Eleven impenetrable particles of unequal masses

Point particles of masses 4, 3, 4, 3, 4, 3, 4, 3, 4, 4 and 4 keep that order in a hard box of length 1. H = −Σ(1/mᵢ)∂ᵢ², and ψ vanishes at every contact, so this is a billiard in an 11-simplex. Bound its ground energy E, in units of π².

Bounds are rounded outwards (lower ones down, upper ones up). Percentages come from the printed bounds.

Equal masses m are free fermions with E = 506/m, and adding mass lowers E, so 253/2 ≤ E ≤ 506/3.

Let s₀, …, s₁₁ be the gaps. Their product φ is positive, and its local energy Hφ/φ, whose minimum is a lower bound (Barta), is 1/(2s₀s₁) + 2/(3s₁s₂) + 1/(2s₂s₃) + 2/(3s₃s₄) + 1/(2s₄s₅) + 2/(3s₅s₆) + 1/(2s₆s₇) + 2/(3s₇s₈) + 1/(2s₈s₉) + 1/(2s₉s₁₀) + 1/(2s₁₀s₁₁). Apply AM–GM with the weights (8, 7, 6, 7, 5, 7, 5, 7, 6, 6, 8)/72. The resulting monomial is least at s = (8, 15, 13, 13, 12, 12, 12, 12, 13, 12, 14, 8)/144, so π²E ≥ 8×72³/(8¹⁶·12⁶⁰·13³⁹·14¹⁴·15¹⁵·20¹⁰·21²⁸·24¹⁸·32¹⁶)^(1/72), or E ≥ 86.11.

Dropping the kinetic energy of every (k + 1)-th particle turns it into a wall that may stand anywhere. A block between walls costs e/length², and by Hölder the blocks together cost at least (Σ∛e)³. Unequal blocks are triangles and tetrahedra, certified by finite elements. Their e and all cube roots are rounded down.

k | frozen particles | blocks' masses and e | cost
1 | 1, 3, 5, 7, 9, 11 | (3) 1/3; (3) 1/3; (3) 1/3; (3) 1/3; (4) 1/4 | (0.693 + 0.693 + 0.693 + 0.693 + 0.629)³ ≥ 39.33
1 | 2, 4, 6, 8, 10 | (4) 1/4; (4) 1/4; (4) 1/4; (4) 1/4; (4) 1/4; (4) 1/4 | (0.629 + 0.629 + 0.629 + 0.629 + 0.629 + 0.629)³ ≥ 53.75
2 | 1, 4, 7, 10 | (3, 4) 1.450; (4, 3) 1.450; (3, 4) 1.450; (4) 1/4 | (1.131 + 1.131 + 1.131 + 0.629)³ ≥ 65.06
2 | 2, 5, 8, 11 | (4) 1/4; (4, 3) 1.450; (3, 4) 1.450; (4, 4) 5/4 | (0.629 + 1.131 + 1.131 + 1.077)³ ≥ 62.47
2 | 3, 6, 9 | (4, 3) 1.450; (3, 4) 1.450; (4, 3) 1.450; (4, 4) 5/4 | (1.131 + 1.131 + 1.131 + 1.077)³ ≥ 89.31
3 | 1, 5, 9 | (3, 4, 3) 4.304; (3, 4, 3) 4.304; (4, 4) 5/4 | (1.626 + 1.626 + 1.077)³ ≥ 81.12
3 | 2, 6, 10 | (4) 1/4; (4, 3, 4) 3.835; (4, 3, 4) 3.835; (4) 1/4 | (0.629 + 1.565 + 1.565 + 0.629)³ ≥ 84.48
3 | 3, 7, 11 | (4, 3) 1.450; (3, 4, 3) 4.304; (3, 4, 4) 3.888 | (1.131 + 1.626 + 1.572)³ ≥ 81.12
3 | 4, 8 | (4, 3, 4) 3.835; (4, 3, 4) 3.835; (4, 4, 4) 7/2 | (1.565 + 1.565 + 1.518)³ ≥ 100.4

Each particle moves in k of its k + 1 rows, so E ≥ 39.33 + 53.75 ≥ 93.08, E ≥ (65.06 + 62.47 + 89.31)/2 ≥ 108.4 and E ≥ (81.12 + 84.48 + 81.12 + 100.4)/3 ≥ 115.7. From above, try Πsᵃ, with a power a for each gap.

gap | adjacent Σ1/m | a | Σ(1/m)/(2a − 1) | mean s
s₀ | 1/4 | 5/4 | 1/6 | 3.5/47 = 0.074
s₁ | 1/4 + 1/3 = 7/12 | 3/2 | 7/24 | 4/47 = 0.085
s₂ | 1/3 + 1/4 = 7/12 | 3/2 | 7/24 | 4/47 = 0.085
s₃ | 1/4 + 1/3 = 7/12 | 3/2 | 7/24 | 4/47 = 0.085
s₄ | 1/3 + 1/4 = 7/12 | 3/2 | 7/24 | 4/47 = 0.085
s₅ | 1/4 + 1/3 = 7/12 | 3/2 | 7/24 | 4/47 = 0.085
s₆ | 1/3 + 1/4 = 7/12 | 3/2 | 7/24 | 4/47 = 0.085
s₇ | 1/4 + 1/3 = 7/12 | 3/2 | 7/24 | 4/47 = 0.085
s₈ | 1/3 + 1/4 = 7/12 | 3/2 | 7/24 | 4/47 = 0.085
s₉ | 1/4 + 1/4 = 1/2 | 3/2 | 1/4 | 4/47 = 0.085
s₁₀ | 1/4 + 1/4 = 1/2 | 3/2 | 1/4 | 4/47 = 0.085
s₁₁ | 1/4 | 5/4 | 1/6 | 3.5/47 = 0.074

With Σ(2a + 1) = 47 and the fourth column's sum, Dirichlet's integral gives π²E ≤ 46×45×(19/6)/4. A polynomial factor improves on it:

degree | terms | E ≤ | excess over 126.5 | time
0 | 1 | 166.1 | 31% | 10 ms
1 | 12 | 164.4 | 30% | 10 ms
2 | 78 | 153.5 | 21% | 20 ms
3 | 364 | 150.5 | 19% | 0.4 s

So 126.5 ≤ E ≤ 150.5, where the lower bound is the equal-mass one, which no later step beats. The last trial state has the mean gaps (0.066, 0.087, 0.087, 0.088, 0.088, 0.088, 0.088, 0.088, 0.088, 0.083, 0.083, 0.066).